Bounds on the magnetization curve of the mixed-spin (3/2, 1) Heisenberg antiferromagnet on the dice lattice

Spins 3/2 (A sites) and 1 (B sites) sit on the infinite dice lattice (the dual of the tiling 3.6.3.6). Its 2D cell has three sites (A, B1, B2), and B1(1,0) is B1 shifted by (1,0) cells. Each cell's six bonds are equivalent, with J = 1: A–B1, A–B1(1,0), A–B1(0,1), A–B2, A–B2(−1,0), A–B2(0,−1).
H = Σ J Sᵢ·Sⱼ − h Σ Sᶻᵢ counts each bond once, with ħ = 1. Bound the ground-state energy per site e at every h ≥ 0, and the field h* at which all spins become polarized.

Decimal bounds and ranges are rounded outwards (lower ends down, upper ends up). Gaps come from the rounded bounds.

Let c be the mean of ⟨S·S⟩ over the bonds, and m that of ⟨Sᶻ⟩, which by site letter is m = (1/3)m(A) + (2/3)m(B). Then e = 2c − hm. A piece with total spin T has Tᶻ ≤ T, so any rising line under its levels, plotted against T, is an operator inequality in Tᶻ. Averaged over the piece's symmetry copies, it holds for these means in any state. S₁, S₂, … are a piece's spins as listed, and a sum of spins shares its letter with its quantum number.

The bond B1–A has levels −5/2, −1, 3/2 at T = 1/2, 3/2, 5/2, so c ≥ max[−5/2, (3/2)m(A) + (3/2)m(B) − 13/4, (5/2)m(A) + (5/2)m(B) − 19/4].
(a) On the six-arm star {A, B1, B2, B1(1,0), B1(0,1), B2(−1,0), B2(0,−1)}, K = S₂+…+S₇ and T = S₁+K give S₁·K = (1/2)T(T+1) − (1/2)K(K+1) − 15/8. Its lowest level for each T is −9/2, −6, −15/2, −9, −21/2, −5, 3/2, 9 at T = 1/2, 3/2, 5/2, 7/2, 9/2, 11/2, 13/2, 15/2, and Tᶻ averages to m(A) + 6m(B). So
  6c ≥ max[−21/2, (11/2)m(A) + 33m(B) − 141/4, (13/2)m(A) + 39m(B) − 163/4, (15/2)m(A) + 45m(B) − 189/4].
(b) On the square {B2, B1(1,0), A, A(1,0)} (opposite corners first), K = S₁+S₂, L = S₃+S₄ and T = K+L give K·L = (1/2)T(T+1) − (1/2)L(L+1) − (1/2)K(K+1). Its lowest level for each T is −6, −8, −6, −3, 1, 6 at T = 0, 1, 2, 3, 4, 5, and Tᶻ averages to 2m(A) + 2m(B). So
  4c ≥ max[−8, 4m(A) + 4m(B) − 10, 6m(A) + 6m(B) − 12, 8m(A) + 8m(B) − 15, 10m(A) + 10m(B) − 19].

Minimizing e under these, with c ≤ 3/2, |m(A)| ≤ 3/2 and |m(B)| ≤ 1, gives a broken line:
h | optimal c | optimal m(A), m(B) | e ≥
0 to 165/28 | −7/4 | 0, 3/4 | −7/2 − (1/2)h
165/28 to 495/62 | −3/2 | 27/110, 83/110 | −3 − (193/330)h
495/62 to 117/14 | −5/6 | 19/30, 73/90 | −5/3 − (203/270)h
117/14 to 195/19 | −3/4 | 89/130, 53/65 | −3/2 − (301/390)h
195/19 to 25/2 | 1/4 | 11/10, 9/10 | 1/2 − (29/30)h
above 25/2 | 3/2 | 3/2, 1 | 3 − (7/6)h
As e is concave in h, and its slope is at least −7/6, only the corners need proof, each by a positive combination of the inequalities. For example:
  h = 0: e = 2c ≥ −7/2
  h = 117/14: e = (3/70)(12c − 13m(A) − 78m(B)) + (26/35)(2c − 3m(A) − 3m(B)) ≥ −489/140 − 156/35 = −159/20
  h = 25/2: e = (2/3)(2c − 5m(A) − 5m(B)) + (1/6)(4c − 5m(A) − 30m(B)) ≥ −19/3 − 21/4 = −139/12

Trial states give upper bounds. In the cone state the spins have azimuth 0° at A, 180° at B1, 180° at B2 in every cell, and one polar angle θ. So e ≤ −3 sin²θ + 3 cos²θ − (7/6)h cos θ, which is least at cos θ = (7/72)h, up to 1.
State 1 has A down and the rest up: c = −3/2 and m = 1/6, so e ≤ −3 − (1/6)h.
State 2 has all spins up: c = 3/2 and m = 7/6, so e ≤ 3 − (7/6)h.

The pieces are added one at a time below. Gaps are relative to 3.000, the size of the trial energy at h = 0. The last column is what the inequalities allow once e is at most the trial energy, before that is rounded.
h | e ≥ from bonds | with (a) | with (b) | e ≤ | gap | m over its saturated value
0 | −5.000 | −3.500 | −3.500 | −3.000 (state 1) | 17% | ≤ 0.51
2 | −6.000 | −4.634 | −4.500 | −3.333 (state 1) | 39% | ≤ 0.63
4 | −7.000 | −5.767 | −5.500 | −3.907 (cone) | 53% | 0.08 to 0.76
6 | −8.000 | −6.900 | −6.510 | −5.041 (cone) | 49% | 0.22 to 0.87
8 | −9.000 | −8.037 | −7.682 | −6.629 (cone) | 35% | 0.33 to 0.95
10 | −10.334 | −9.546 | −9.218 | −8.671 (cone) | 18% | 0.46 to 1.00
12 | −12.000 | −11.100 | −11.100 | −11.000 (state 2) | 3.3% | 0.77 to 1.00

Above h = 25/2 the lower bound equals the polarized state's energy, so h* ≤ 25/2. The cone is lower than that state up to h = 72/7. Small tilts εu, with u = 4, −3, −3 on A, B1, B2, do better. As Σ(uᵢ − uⱼ)² is 294, they change a cell's energy by ε²/2 times hΣSᵢuᵢ² − ΣJSᵢSⱼ(uᵢ − uⱼ)² = 42h − 441, which is negative for h < 21/2. So 10.500 ≤ h* ≤ 12.500.